9 + 8 unequal charges on the sphere S² with the Coulomb repulsion 1/r

17 classical particles lie on the unit sphere in ℝ³: 9 of kind A with charge q = 1 and 8 of kind B with charge q = 3. A pair at chord distance r has the energy qq′ times 1/r. Enclose the lowest total energy E₀.

Bounds are rounded outwards (lower ones down, upper ones up). Unless stated otherwise, gaps come from the printed bounds, and shares of the gap are rounded so that they add up.

With t = x·y = 1 − r²/2, two unit charges have f(t) = 1/(2 − 2t)^(1/2). The zonal polynomials of S² are P₁ = t, P₂ = (3t² − 1)/2, P₃ = (5t³ − 3t)/2, P₄ = (35t⁴ − 30t² + 3)/8, … By the addition theorem, Σ_ij z_i z_j P_k(t_ij) ≥ 0 for any weights z.

First take z = q. Then any h = Σ c_k P_k ≤ f with c₁, c₂, … ≥ 0 gives E₀ ≥ [1089c₀ − 81h(1)]/2, as Σq = 33 and Σq² = 81. That is the Delsarte–Yudin problem for M = 121/9 ≈ 13.444 equal particles. If their low multipoles vanished, a particle's partners would have Σ t^j = M⟨t^j⟩ − 1, with the uniform average ⟨t^j⟩, that is −1, 3.4815, −1, 1.6889, −1, 0.9206, … The best h of degree m touches f at the nodes t of their Gauss or Radau rule, with weights w, and proves 40.5 Σ w f. The table uses the unrounded t and w.
m | t (w) | f(t) | lower bound
1 | −0.080 (12.44) | 0.6803 | 342.8
2 | −1 (3.04), 0.217 (9.41) | 0.5000, 0.7990 | 365.8
3 | −0.629 (5.92), 0.418 (6.53) | 0.5540, 0.9265 | 377.65
4 | −1 (1.22), −0.410 (5.85), 0.488 (5.37) | 0.5000, 0.5955, 0.9879 | 380.78
5 | −0.876 (2.24), −0.305 (5.19), 0.506 (5.02) | 0.5163, 0.6190, 1.006 | 381.33

A single h touches f at the same t for all pairs, whatever their charges. Instead give pairs of the kinds a and b their own h_ab = c_ab + Σ G_k[a, b] P_k ≤ f. If the matrices G_k are positive semidefinite, each multipole term T_k = ½ Σ_ij q_i q_j G_k[a_i, a_j] P_k(t_ij) is nonnegative, and E is a constant plus Σ_pairs qq′(f − h_ab) + Σ T_k. A certificate of degree 4, checked in interval arithmetic, is
h_AA = 0.85252 + 0.6231 P₁ + 0.4085 P₂ + 0.2494 P₃ + 0.1114 P₄
h_AB = 0.84389 + 0.5648 P₁ + 0.33 P₂ + 0.1619 P₃ + 0.0528 P₄
h_BB = 0.82709 + 0.512 P₁ + 0.2666 P₂ + 0.1068 P₃ + 0.0251 P₄
The G_k pass an exact positivity test, with determinants 2.8×10⁻⁵, 6.1×10⁻⁶, 0.00042, 8.3×10⁻⁶. The constant is qq′c_ab for each pair, less ½q² Σ_k G_k[a, a] for each particle:
E₀ ≥ 36 × 0.85252 + 216 × 0.84389 + 252 × 0.82709 − 4.5 × 1.3924 − 36 × 0.9105 = 382.35384.

Semidefinite programs give the best certificates. The middle columns are the dual optimum's nearest shell with at least 0.05 partners, as t (partners), and are uncertified.
degree | A around A | A around B | B around B | lower bound | seconds
1 | 0.013 (8) | −0.051 (9) | −0.119 (7) | 343.0 | 0.07
2 | 0.349 (6.83) | 0.259 (6.43) | 0.157 (5.47) | 366.3 | 0.1
4 | 0.69 (3.96) | 0.549 (3.32) | 0.38 (3.58) | 382.38 | 0.2
5 | 0.757 (2.56) | 0.585 (3.24) | 0.378 (3.41) | 383.709 | 0.2
7 | 0.772 (1.18) | 0.605 (3.84) | 0.377 (2.81) | 384.070 | 0.3
12 | 0.759 (0.99) | 0.61 (3.9) | 0.407 (2.31) | 384.232 | 0.7
20 | 0.759 (1) | 0.61 (3.89) | 0.407 (2.32) | 384.233 | 1.1

The best of 800 numerical descents (point group C1) has its nearest pairs in these ranges (up to four in a row).
pairs | t (partners) | energy of all such pairs
A around A | 0.79 to 0.73 (2.22), 0.29 to 0.1 (2), −0.2 to −0.3 (1.11), −0.44 to −0.53 (0.89) | 31.1406
A around B | 0.66 to 0.53 (2.88), 0.18 to −0.57 (4.88), −0.69 to −0.75 (0.25), −0.83 (0.25) | 170.3965
B around B | 0.45 to 0.33 (3), −0.09 to −0.12 (0.5), −0.18 to −0.32 (1), −0.51 (0.25) | 182.9061
So 384.233 ≤ E₀ ≤ 384.444. Relative to the correlation energy (the 119.6 saved over random positions), the gap is 2.6% with a single h of degree 5, and with matrices 35% at degree 1, 15% at 2, 1.7% at 4, 0.61% at 5, 0.31% at 7, 0.18% at 12 and 0.18% at 20.

From unrounded values, the last gap comes from f − h on AB pairs (23%), T₂ (14%), T₁ (11%), f − h on BB pairs (10%) and other terms, each no larger (42% in all). In the degree-20 certificate, the top eigenvectors of G₁, G₂, …, times the charges, weight a B 2.62, 2.24, 1.78, 1.23, 0.62, −0.1, −0.88 times as much as an A, against the charge ratio 3.